Three biased qubits on a triangle with YY coupling, and one mode with transverse coupling

With Pauli matrices X, Y, Z and an untruncated oscillator a, in units of a's quantum,
H = 0.25(X₁ + Z₁ + X₂ + Z₂ + X₃ + Z₃) − 0.25(Y₁Y₂ + Y₁Y₃ + Y₂Y₃) + a†a + (0.4(X₁ + X₃) − 0.8X₂)(a + a†).
Bound the ground energy E from below, by sums of squares and by constraints on the ground state's moments.

Bounds are rounded outwards (lower ones down, upper ones up). Gaps and percentages come from the printed numbers.

H is real and commutes with the relabelling (3 → 1, 1 → 3). A Ritz state with up to 20 quanta gives E ≤ −2.90047763, which is S ≈ 1.67 below the uncoupled level at −1.233. Dropping the square A†A with A = 0.4(X₁ + X₃) − 0.8X₂ + a leaves −0.96 + 0.25(X₁ + Z₁ + X₂ + Z₂ + X₃ + Z₃) + 0.64(X₁X₂ + X₂X₃) − 0.25(Y₁Y₂ + Y₁Y₃ + Y₂Y₃) − 0.32X₁X₃, so E ≥ −3.0135, a gap of 0.068 S.

Any other squares A†A may be dropped too, if what remains acts on the qubits alone. Letting A combine a, a† and qubit operators of the same symmetry gives −2.9098, closing 92% of that gap. Further terms in A, the best pair first, with the runners-up in brackets:
X₁X₃a and X₁X₃a†: −2.9020, 99% closed (in their place, the pair with X₂a would reach about −2.9022 and that with X₁X₂X₃a −2.9050).
X₂a and X₂a†: −2.900507, 99.97% closed (in their place, the pair with X₁X₂X₃a would reach about −2.900507 and that with (X₁X₂a + X₂X₃a) −2.900671).

Allowing every A that is linear in the oscillator is the same as minimizing ⟨H⟩ over moments of degree 2 with all ⟨A†A⟩ ≥ 0, and gives −2.90047785. An eigenstate also has ⟨[H, O]⟩ = 0.
A ground state has ⟨O†[H, O]⟩ ≥ 0 as well, since O cannot lower its energy. One case limits the fourth moment:
O = a²: ⟨0.8(X₁a†²a + X₃a†²a) − 1.6X₂a†²a + 2a†²a²⟩ ≤ 0.

In the table O runs over the products whose commutator fits the degree, and ⟨Oᵢ†[H, Oⱼ]⟩ is a positive matrix. A row keeps the bound from a subset of its constraints if that came out higher.
constraints | moments | lower bound | gap/S | time
degree 2: squares | 127 | −2.90047785 | 1.3e-7 | 30 ms
and [H, O] | 127 | −2.90047766 | 1.8e-8 | 40 ms
and O†[H, O] | 127 | −2.90047766* | 1.8e-8 | 0.3 s
degree 4: squares alone | 311 | −2.90047785 | 1.3e-7 | 0.2 s
and O†[H, O] for O = a² | 311 | −2.90047768 | 3.0e-8 | 0.2 s
and [H, O] | 311 | −2.90047765 | 1.2e-8 | 0.3 s
and O†[H, O] | 311 | −2.90047765* | 1.2e-8 | 10 s
*Proved, but the solver was too inaccurate to tell whether these constraints give more.
Squares of degree 4 alone gain nothing, as their quartic terms cannot cancel. The solver's residuals are bounded with the ground state's ‖aᵏψ‖ ≤ 1.6ᵏ, which follows from taking those powers for O.

With ⟨H⟩ held below the Ritz bound, the sixth row encloses these moments of the equal mixture of ground states:
moment | first row's optimum (uncertified) | proved
⟨X₁⟩ | −0.976 | [−0.9756, −0.9754]
⟨Z₁⟩ | −0.172 | [−0.1720, −0.1719]
⟨X₂⟩ | 0.983 | [0.9828, 0.9829]
⟨Z₂⟩ | −0.125 | [−0.1252, −0.1251]
⟨Y₁Y₂⟩ | 0.085 | [0.0845, 0.0846]
⟨Y₁Y₃⟩ | 0.098 | [0.0975, 0.0976]
⟨X₁a⟩ | −1.535 | [−1.5352, −1.5351]
⟨X₂a⟩ | 1.547 | [1.5474, 1.5475]
⟨a²⟩ | 2.466 | [2.4660, 2.4661]